Five strictly correlated electrons in a super-Gaussian dot with an exponential core

In the continuous plane, five electrons have a density ρ that is the sum of a part ∝ exp(−2r), holding 1, and a part ∝ exp(−r³/27), holding 4. Pairs at distance d repel with w = 1/d − 1/√(d² + 4). V is the least mean repulsion of any plan, a joint distribution of the 5 positions with density ρ.

Bounds on V are rounded outwards (lower ones down, upper ones up), and percentages come from the printed numbers.

A first bound uses only ∫r²ρ ≈ 1·1.5 + 4·5.935 = 25.24. As Σ_{i<j} d² = 5Σ|r_i|² − |Σr_i|², the mean d² of the 10 pairs is at most about (1/2)·25.24 = 12.62, and since w is falling and convex in d², V is at least 10 times w at that d²: V ≥ 0.362.

Upper bounds. The mean number N(r) within r is 1, 2, … at r = 0.947, 1.59, 2.21, 2.93. Cut ρ into 2000 thin annuli of equal weight, deal them into 400 equally likely configurations, optimize each one's angles and rotate it at random. Placing electrons at N(r) = t, 1 + t, 2 + t, … for 0 < t < 1 gives V ≤ 0.75696, the zigzag t, 2 − t, 2 + t, 4 − t, 4 + t gives 0.71361, and annealing the deal gives 0.70822 (4 s).

Lower bounds. Suppose w ≥ g = u(r) + u(r′) + Σ_{l≤L} K_l(r, r′) cos lθ at all radii and mutual angles θ, where each kernel K_l is positive semidefinite. Summed over all pairs and self-pairs, its term is a sum of squared multipole moments, which average at least those of ρ (zero for l > 0). So V ≥ 4∫ρu + ½∬ρρK₀ − ½Σ∫ρK_l(r, r). A semidefinite program finds g in 18 radial splines, and interval arithmetic checks it everywhere, lowering it slightly where needed. Gaps to the best plan are relative to its repulsion:
L | unknowns | V ≥ | gap | time | g at r = r′ = 1.9
0 | 171 | 0.47499 | 33% | 4 s | 0.0303
1 | 342 | 0.67622 | 4.5% | 8 s | 0.0693 + 0.0542 cos θ
2 | 513 | 0.70773 | 0.069% | 11 s | 0.0953 + 0.0873 cos θ + 0.0217 cos 2θ
3 | 684 | 0.70779 | 0.061% | 12 s | 0.0957 + 0.0880 cos θ + 0.0221 cos 2θ + 0.0003 cos 3θ
4 | 855 | no gain | 0.061% | 13 s | 0.0956 + 0.0880 cos θ + 0.0221 cos 2θ + 0.0002 cos 3θ
Terms of g under 0.00005 in size are left out.

So 0.70779 ≤ V ≤ 0.70822. What follows is uncertified.

The bound's derivative approximates the Kantorovich potential v = δV/δρ; a trap −v would balance the repulsion. The last three columns are averages over the best plan, for an electron at r and for the count within r:
r | N(r) | ρ | v − v(4) | outward force | distance to nearest neighbour | count's variance
0.33 | 0.20 | 0.49 | 0.696 | 0.15 | 1.9 | 0.16
0.66 | 0.59 | 0.33 | 0.628 | 0.25 | 1.8 | 0.24
1 | 1.08 | 0.24 | 0.532 | 0.31 | 1.8 | 0.07
1.3 | 1.54 | 0.19 | 0.441 | 0.31 | 1.8 | 0.25
1.6 | 2.02 | 0.16 | 0.353 | 0.28 | 2.0 | 0.36
1.9 | 2.50 | 0.14 | 0.276 | 0.24 | 2.1 | 0.34
2.2 | 2.98 | 0.11 | 0.211 | 0.20 | 2.2 | 0.03
2.5 | 3.44 | 0.092 | 0.156 | 0.16 | 2.4 | 0.35
2.9 | 3.97 | 0.065 | 0.0982 | 0.13 | 2.7 | 0.41
3.3 | 4.38 | 0.042 | 0.0536 | 0.098 | 2.9 | 0.27
4 | 4.81 | 0.015 | 0 | 0.061 | 3.3 | 0.15

How closely the rounded series for g follow w at r = r′ = 1.9:
θ | w | L = 1 | L = 2 | L = 4
15° | 1.5308 | 0.1217 | 0.1984 | 0.1999
30° | 0.5681 | 0.1162 | 0.1818 | 0.1829
45° | 0.2833 | 0.1076 | 0.1570 | 0.1577
60° | 0.1638 | 0.0964 | 0.1281 | 0.1284
75° | 0.1053 | 0.0833 | 0.0991 | 0.0991
90° | 0.0736 | 0.0693 | 0.0736 | 0.0735
105° | 0.0553 | 0.0553 | 0.0539 | 0.0538
120° | 0.0442 | 0.0422 | 0.0408 | 0.0408
150° | 0.0332 | 0.0224 | 0.0305 | 0.0304
180° | 0.0303 | 0.0151 | 0.0297 | 0.0295

Each program's dual is a relaxed pair distribution. In any plan 5 + 2⟨Σ_{i<j} cos lθ⟩ is a mean square, but these distributions need to keep it nonnegative only for l ≤ L:
l | L = 1 | L = 2 | L = 4 | plan
1 | 0.4 | 0.9 | 0.9 | 1.0
2 | −9 | 0.8 | 0.6 | 0.7
3 | 13 | 1.5 | 0.9 | 1.1
4 | 10 | 15 | 15 | 16
5 | −2.3 | 3 | 1.1 | 1.1
6 | 6 | 5 | 4 | 3

Some of the plan's configurations, as radii and angles from the outermost, with their repulsion before rounding:
2.6 at 0°, 2.5 at 90°, 1.9 at 271°, 1.8 at 179°, 0.23 at 36°: repulsion 0.731
3.2 at 0°, 2.3 at 90°, 2.2 at 271°, 1.4 at 180°, 0.43 at 3°: repulsion 0.720
3.5 at 0°, 2.7 at 96°, 1.8 at 275°, 1.3 at 179°, 0.59 at 24°: repulsion 0.711
3.9 at 0°, 2.8 at 101°, 1.7 at 278°, 1.1 at 180°, 0.74 at 28°: repulsion 0.696
4.4 at 0°, 2.9 at 108°, 1.6 at 283°, 1.0 at 182°, 0.88 at 33°: repulsion 0.678